A one-dimensional mixture of two Bose gases and one Fermi gas with contact repulsion

Spinless particles fill an infinite line, with ħ = 1, total density 1 and pair potentials λc δ(x − x′). We bound the ground-state energy per particle, E, at λ = 0.05, 0.1, 1 and 2.

Species | Density | Mass | c with A | c with B | c with C
A (boson) | 0.3 | 1 | 3 | 2 | 0
B (boson) | 0.3 | 1.25 | 2 | 6 | 1
C (fermion) | 0.4 | 5 | 0 | 1 | –

Bounds on E and e(γ) are rounded outwards (lower ones down, upper ones up). Gaps come from the printed numbers.

A Lieb–Liniger gas of density n, inverse mass μ and coupling g has the energy density μn³e(γ)/2, with γ = g/(μn). Here e rises from γ at weak coupling to π²/3, and is enclosed from its integral equation, at the unrounded γ. The lowest state of any symmetry is bosonic, so this is a lower bound for any set of species that share μ and g. Split H into such pieces, where the μ's of those that hold a species add to at most its 1/mass, and the g's of those that hold a pair to at most its λc. The pieces' energies add to a lower bound. Like fermions never meet, so their coupling counts as ∞.

λ | Piece | n | μ | g | γ | e(γ) ≥ | Energy
0.05 | AB | 0.6 | 0.46 | 0.1 | 0.362 | 0.2782 | 0.01382
0.05 | BC | 0.7 | 0.022 | 0.05 | 3.25 | 1.414 | 0.00534
0.05 | A | 0.3 | 0.54 | 0.05 | 0.309 | 0.2420 | 0.00176
0.05 | B | 0.3 | 0.318 | 0.15 | 1.57 | 0.8913 | 0.00383
0.05 | C | 0.4 | 0.178 | ∞ | ∞ | 3.289 | 0.01873
So E ≥ 0.0434.
0.1 | AB | 0.6 | 0.47 | 0.2 | 0.709 | 0.4878 | 0.02476
0.1 | BC | 0.7 | 0.041 | 0.1 | 3.48 | 1.471 | 0.01034
0.1 | A | 0.3 | 0.53 | 0.1 | 0.629 | 0.4425 | 0.00317
0.1 | B | 0.3 | 0.289 | 0.3 | 3.46 | 1.466 | 0.00572
0.1 | C | 0.4 | 0.159 | ∞ | ∞ | 3.289 | 0.01673
So E ≥ 0.0607.
1 | AB | 0.6 | 0.6 | 2 | 5.56 | 1.855 | 0.1202
1 | BC | 0.7 | 0.2 | 1 | 7.14 | 2.058 | 0.0706
1 | A | 0.3 | 0.4 | 1 | 8.33 | 2.177 | 0.0118
So E ≥ 0.202. Unused coupling: BB 3.
2 | AB | 0.6 | 0.6 | 4 | 11.1 | 2.383 | 0.1544
2 | BC | 0.7 | 0.2 | 2 | 14.3 | 2.543 | 0.0872
2 | A | 0.3 | 0.4 | 2 | 16.7 | 2.630 | 0.0142
So E ≥ 0.255. Unused coupling: BB 6.

From above, a group of species shares one Lieb–Liniger wavefunction, with μ averaged over its particles and g over its pairs. Groups that overlap are independent, and add the mean field λc n n′ for each two of their species. Separate domains divide the line; n is then the density inside one, and its energy is weighted by its share.

λ | Group | Domain (share) | n | μ | g | γ | e(γ) ≤ | Energy
0.05 | A | 1 (1) | 0.3 | 1 | 0.15 | 0.500 | 0.3660 | 0.00494
0.05 | B | 1 (1) | 0.3 | 0.8 | 0.3 | 1.25 | 0.7559 | 0.00816
0.05 | C | 1 (1) | 0.4 | 0.2 | ∞ | ∞ | 3.290 | 0.02106
Mean field adds 0.01500, so E ≤ 0.0492.
0.1 | A | 1 (1) | 0.3 | 1 | 0.3 | 1.00 | 0.6393 | 0.00863
0.1 | B | 1 (1) | 0.3 | 0.8 | 0.6 | 2.50 | 1.212 | 0.01309
0.1 | C | 1 (1) | 0.4 | 0.2 | ∞ | ∞ | 3.290 | 0.02106
Mean field adds 0.03000, so E ≤ 0.0728.
1 | A | 1 (0.55) | 6/11 | 1 | 3 | 5.50 | 1.848 | 0.0825
1 | C | 1 (0.55) | 8/11 | 0.2 | ∞ | ∞ | 3.290 | 0.0696
1 | B | 2 (0.45) | 2/3 | 0.8 | 6 | 11.3 | 2.393 | 0.1276
So E ≤ 0.280.
2 | A | 1 (0.55) | 6/11 | 1 | 6 | 11.0 | 2.378 | 0.1061
2 | C | 1 (0.55) | 8/11 | 0.2 | ∞ | ∞ | 3.290 | 0.0696
2 | B | 2 (0.45) | 2/3 | 0.8 | 12 | 22.5 | 2.779 | 0.1482
So E ≤ 0.324.

Method | λ = 0.05 | λ = 0.1 | λ = 1 | λ = 2
E ≥, pieces of one species (0.03 s per λ) | 0.0341 | 0.0427 | 0.082 | 0.090
E ≥, pieces of up to two species (0.04 s) | 0.0434 | 0.0607 | 0.202 | 0.255
E ≥, pieces of up to three species (0.04 s) | 0.0434 | 0.0607 | 0.202 | 0.255
E ≤, all independent | 0.0492 | 0.0728 | 0.383 | 0.691
E ≤, one group | 1.0199 | 1.0199 | 1.020 | 1.020
E ≤, all apart | 0.1398 | 0.2000 | 0.570 | 0.688
E ≤, best grouping | 0.0492 | 0.0728 | 0.280 | 0.324
best gap/upper bound | 12% | 17% | 28% | 21%